Weighted clusters for the spin-1/2 Heisenberg model on the J₁–J₂ hyperoctagon lattice, J = (1, 0.3)

Spins 1/2 sit on the infinite J₁–J₂ hyperoctagon lattice. Its 3D cell has four sites (A1 to A4), and A2(0,1,0) is A2 shifted by (0,1,0) cells. Each cell's 18 bonds form two symmetry classes:
class 1, J₁ = 1: A1–A2(0,1,0), A1–A3(0,0,−1), A1–A4, A2–A3(1,0,0), A2–A4, A3–A4 (first neighbours, making a connected net)
class 2, J₂ = 0.3: A1–A2, A1–A2(−1,0,−1), A1–A3, A1–A3(1,1,0), A1–A4(0,1,0), A1–A4(0,0,−1), A2–A3, A2–A3(0,−1,−1), A2–A4(1,0,0), A2–A4(0,−1,0), A3–A4(−1,0,0), A3–A4(0,0,1) (second neighbours, making separate nets)
H = Σ J Sᵢ·Sⱼ counts each bond once, with ħ = 1. Bound the ground-state energy per site, e.

Bounds are rounded outwards (lower ones down, upper ones up). Unless stated otherwise, gaps and percentages come from the printed numbers.

Let c₁, c₂ be the means of ⟨S·S⟩ over each class. Then e = 1.5 c₁ + 0.9 c₂. Adding angular momenta shows 2c₁ + c₂ ≥ −3/4 on a triangle (A1, A2, A4) and 3c₂ ≥ −3/4 on a triangle (A1, A2, A3). Multiplying by 0.75 and 0.05 and summing gives e ≥ −0.6000.

Any state bounds e from above. These repeat a unit along the given cell vectors, perhaps with commuting or disjoint gates on top, so that interval arithmetic can evaluate them on the infinite lattice.
optimized unit | repeated by | e ≤
16 unentangled spins | (1,1,2) (1,−1,0) (0,1,−1) | −0.2165
16 spins with 72 commuting gates exp(−iθSᶻSᶻ), one a bond, in local axes | (1,1,2) (1,−1,0) (0,1,−1) | −0.3777
one 14-site and one 6-site cluster | (1,2,1) (1,1,−1) (1,−1,0) | −0.3963
one 16-site cluster joined by four 4-site gates | (1,1,2) (1,−1,0) (0,1,−1) | −0.4019

For Anderson's cluster bound, spread one cell's total couplings, 6 for c₁ and 3.6 for c₂, over the matching terms in a cluster, to make an operator W. Averaged over its symmetry copies, ⟨W⟩ = 4e in the ground state, so e ≥ λ/4 for its lowest eigenvalue λ. The weights can be tuned, and other terms added with weights that cancel over equivalent places, since neither changes that average. These are six of 50 clusters tried with tuned weights, each the best trade-off of bound and simplicity in its size range, except V, picked as a weaker contrast:
I, a tetrahedron with one of its 18 neighbours: A1, A2, A3, A4, A1(0,−1,0)
II, A1 with seven of its nine neighbours: A1, A2(0,1,0), A4, A3(0,0,−1), A2, A2(−1,0,−1), A3, A4(0,0,−1)
III, A1 with its nine neighbours: A1, A4, A2(0,1,0), A3(0,0,−1), A2, A3, A4(0,1,0), A4(0,0,−1), A2(−1,0,−1), A3(1,1,0)
IV, a tetrahedron with eight of its 18 neighbours: A1, A2, A3, A4, A1(0,−1,0), A3(1,0,0), A1(0,0,1), A2(−1,0,0), A2(0,1,0), A3(0,0,−1), A1(−1,−1,0), A4(−1,0,0)
V, A1 with three of its nine neighbours and nine further sites: A1, A4, A2(0,1,0), A3(0,0,−1), A1(0,1,0), A1(0,−1,0), A1(0,0,1), A1(0,0,−1), A1(1,1,1), A1(−1,−1,−1), A4(0,1,−1), A2(−1,−1,−1), A3(1,1,1)
VI, a class-1 bond with its twelve neighbours: A1, A2(0,1,0), A4, A3(0,0,−1), A4(0,1,0), A3(1,1,0), A3, A3(0,1,0), A4(0,0,−1), A4(1,1,0), A2, A1(0,1,0), A2(−1,0,−1), A1(1,1,1)

The table has certified lower bounds on e, with the number of free weights in brackets. The gap is from a row's best bound to the best trial state's energy, relative to that energy's magnitude, 0.4019.
cluster | sites | bonds by class | equal weights | tuned weights | added pair terms | added four-site terms | gap | seconds
I | 5 | 4+4 | −0.6386 | −0.5295 (6) | none free | −0.5057 (8) | 26% | <0.1
II | 8 | 7+9 | −0.5629 | −0.4673 (7) | −0.4673 (9) | −0.4527 (37) | 13% | 0.3
III | 10 | 9+12 | −0.5204 | −0.4553 (3) | none free | −0.4475 (11) | 11% | 0.4
IV | 12 | 11+15 | −0.5428 | −0.4523 (24) | −0.4509 (53) | not run | 12% | 2
V | 13 | 3+15 | −0.8594 | −0.5727 (2) | −0.5687 (5) | −0.5663 (11) | 41% | 5
VI | 14 | 13+18 | −0.5334 | −0.4492 (7) | −0.4476 (15) | not run | 11% | 3
On III, tuned weights close 55% of the gap from −0.5204, added pair terms none and added four-site terms 6.6%. The 10 sites of III beat the 13 of V by 0.1188.

Number the sites of VI from 1 to 14. Each row's terms share its weight evenly.
for | terms | equal weight | mean in a ground state of that W | tuned weight
c₁ | 1–2 | 6/13 | −0.515 | 1.16
c₁ | 1–3, 1–4, 2–5, 2–6 | 24/13 | 0.092 | 3.22
c₁ | 3–7, 4–9, 5–8, 6–10 | 24/13 | −0.491 | 0.81
c₁ | 3–11, 4–13, 5–12, 6–14 | 24/13 | −0.491 | 0.81
c₂ | 1–5, 1–6, 2–3, 2–4 | 0.8 | −0.087 | 1.41
c₂ | 1–7, 1–9, 2–8, 2–10 | 0.8 | −0.223 | 0.82
c₂ | 1–11, 1–13, 2–12, 2–14 | 0.8 | −0.223 | 0.83
c₂ | 3–4, 5–6 | 0.4 | −0.067 | 0.42
c₂ | 7–11, 8–12, 9–13, 10–14 | 0.8 | 0.250 | 0.12
Equal weights let c₁ be −0.515 on 1–2 but 0.092 on the equivalent 1–3. Tuning gives these two terms the weights 1.2 and 0.81, and both means become −0.320 in a mixture of the tuned W's lowest states. For total Sᶻ = 0, 1, 2, 3, 4, W's lowest levels are −1.7975, −1.7930, −1.7890, −1.7847, −1.6168, and no other sector goes below the least of them. With these rounded weights, interval Cholesky factorization proves W ≥ −1.7976, so e ≥ −0.4494. The table's −0.4492 comes from a separate certificate, with the weights tuned to seven decimals.

That optimum still tells apart operators that the lattice makes equivalent. Added terms equalize the sets (a) and (b) in turn, each the best of up to four tried, using four of the eight further free weights.
set | added terms | mean just before its turn | weight
(a) | S·S on 1–12, 1–14, 2–11, 2–13 | 0.002 | 0.04
(a) | S·S on 3–5, 4–6 | −0.028 | −0.15
(a) | S·S on 3–9, 4–7, 5–10, 6–8 | 0.042 | 0.11
(b) | S·S on 1–8, 1–10, 2–7, 2–9 | 0.013 | 0.04
(b) | S·S on 3–6, 4–5 | −0.001 | −0.15
(b) | S·S on 3–13, 4–11, 5–14, 6–12 | 0.049 | 0.11
The nine earlier weights are now 1.18, 3.18, 0.82, 0.82, 1.27, 0.8, 0.8, 0.57, 0.16. With this rounding, W ≥ −1.7921, so e ≥ −0.4481, a gain of 0.0013. With unrounded weights, the two steps bring 36% and 64% of the gain. The table's −0.4476 comes from a separate certificate, with all 15 free weights tuned to seven decimals.

The best lower bound is the table's entry for III with added four-site terms, whose certificate isn't printed. So −0.4475 ≤ e ≤ −0.4019, which is 0.1854 to 0.2310 below the unentangled state's −0.2165. Diagonalizing 20 sites with periods (1,2,1) (1,1,−1) (1,−1,0) gives an uncertified −0.4254.
uncertified mean | optimum of cluster III | best trial state | difference × coefficient in e
c₁ | −0.3348 | −0.2895 | 0.0680
c₂ | 0.0607 | 0.0358 | −0.0224
The last column adds up to 0.0456, which is cluster III's gap.

Retuning cluster IV, without added terms, at other values of J₂ gives these bounds, beside its uncertified means:
J₂ | e ≥ | c₁ | c₂
−0.3 | −0.7623 | −0.37 | 0.23
−0.1 | −0.6305 | −0.38 | 0.21
0.1 | −0.5144 | −0.38 | 0.17
0.5 | −0.4885 | −0.20 | −0.13
0.7 | −0.5830 | −0.14 | −0.18
1.1 | −0.8142 | −0.10 | −0.20
Used as a trial state at another J₂, the original ground state has energy e + (3c₂)(J₂ − 0.3), which can't be below that row's bound. Since e ≤ −0.4019, J₂ = 0.5 gives c₂ ≥ (−0.4885 + 0.4019)/0.6 ≥ −0.145 and J₂ = 0.1 gives c₂ ≤ (−0.5144 + 0.4019)/(−0.6) ≤ 0.188.